Two strictly correlated electrons in a dome-shaped cloud with an exponential core

In continuous three-dimensional space, two electrons have a density ρ that is the sum of a part ∝ exp(−2r), holding 0.5, and a part ∝ (1 − r²/36) for r < 6, holding 1.5. Pairs at distance d repel with w = 1/d. V is the least mean repulsion of any plan, a joint distribution of the two positions with density ρ.

Bounds on the repulsion are rounded outwards (lower ones down, upper ones up). Gaps come from the printed numbers.

The distance is at most r₁ + r₂, with equality on opposite sides of the centre. Its mean is therefore at most ∫rρ = 0.5·1.5 + 1.5·3.75 = 6.375, and as w is falling and convex, V ≥ w(∫rρ) ≥ 0.156. Placing the second electron at −r₁ gives V ≤ ∫ρ/(4r) ≤ 0.243. Convexity also makes it best to match small radii with large ones, since swapping partners brings two distances closer together whenever one pair has both larger radii. With N(r) the mean number within r, the optimal plan has N(r₁) = t and N(r₂) = 2 − t, for t uniform in (0, 1). The two radii meet at r = 3.32.

To bound its energy, cut t into K equal slices. Since w is convex, a pair's mean repulsion in a slice is at least w at its mean distance (Jensen), and at most the chord of w there, drawn across all distances that the positions' ranges allow (w at the least, if they are unbounded). For K = 5, with the chords from unrounded radii:
t | inner radius | outer radius | mean distance | repulsion ≥ | ≤
0 to 0.2 | 0 to 1.07 | 5.09 to ∞ | 0.7095 + 5.417 | 0.1632 | 0.1965
0.2 to 0.4 | 1.07 to 1.67 | 4.62 to 5.09 | 1.366 + 4.848 | 0.1609 | 0.1622
0.4 to 0.6 | 1.67 to 2.27 | 4.19 to 4.62 | 1.97 + 4.40 | 0.1569 | 0.1580
0.6 to 0.8 | 2.27 to 2.83 | 3.77 to 4.19 | 2.552 + 3.983 | 0.1530 | 0.1540
0.8 to 1 | 2.83 to 3.32 | 3.32 to 3.77 | 3.08 + 3.55 | 0.1508 | 0.1517

Averaging over the slices, with the last upper bound standing for V in gap/V:
K | V ≥ | V ≤ | gap/V | time
1 | 0.156 | 0.302 | 93% | <0.01 s
2 | 0.156 | 0.193 | 24% | <0.01 s
5 | 0.15696 | 0.16448 | 4.8% | <0.01 s
20 | 0.15700 | 0.15785 | 0.54% | 0.03 s
100 | 0.157004 | 0.157088 | 0.053% | 0.1 s
500 | 0.1570041 | 0.1570165 | 0.0079% | 0.6 s

The dual certificate is the Kantorovich potential u, with u′(r) = w′(r + f), where f is the partner's radius, and u(∞) = 0. Then u(r₁) + u(r₂) − w(d) is greatest on the plan, where it equals 0.316, so V = ∫ρu − 0.316. Uncertified values:
r | N(r) | f | w(r + f) | u(r) | u(f)
0.28 | 0.010 | 5.82 | 0.164 | 0.309 | 0.171
0.54 | 0.051 | 5.575 | 0.164 | 0.302 | 0.177
0.91 | 0.150 | 5.23 | 0.163 | 0.292 | 0.187
1.4 | 0.311 | 4.82 | 0.161 | 0.279 | 0.197
1.8 | 0.444 | 4.52 | 0.158 | 0.269 | 0.205
2.3 | 0.611 | 4.17 | 0.155 | 0.257 | 0.214
2.7 | 0.753 | 3.87 | 0.152 | 0.247 | 0.221
3.1 | 0.908 | 3.53 | 0.151 | 0.238 | 0.228
3.4 | 1.034 | 3.24 | 0.151 | 0.231 | 0.235
4 | 1.308 | 2.53 | 0.153 | 0.218 | 0.251
4.6 | 1.591 | 1.69 | 0.159 | 0.203 | 0.272
5.2 | 1.840 | 0.941 | 0.163 | 0.187 | 0.291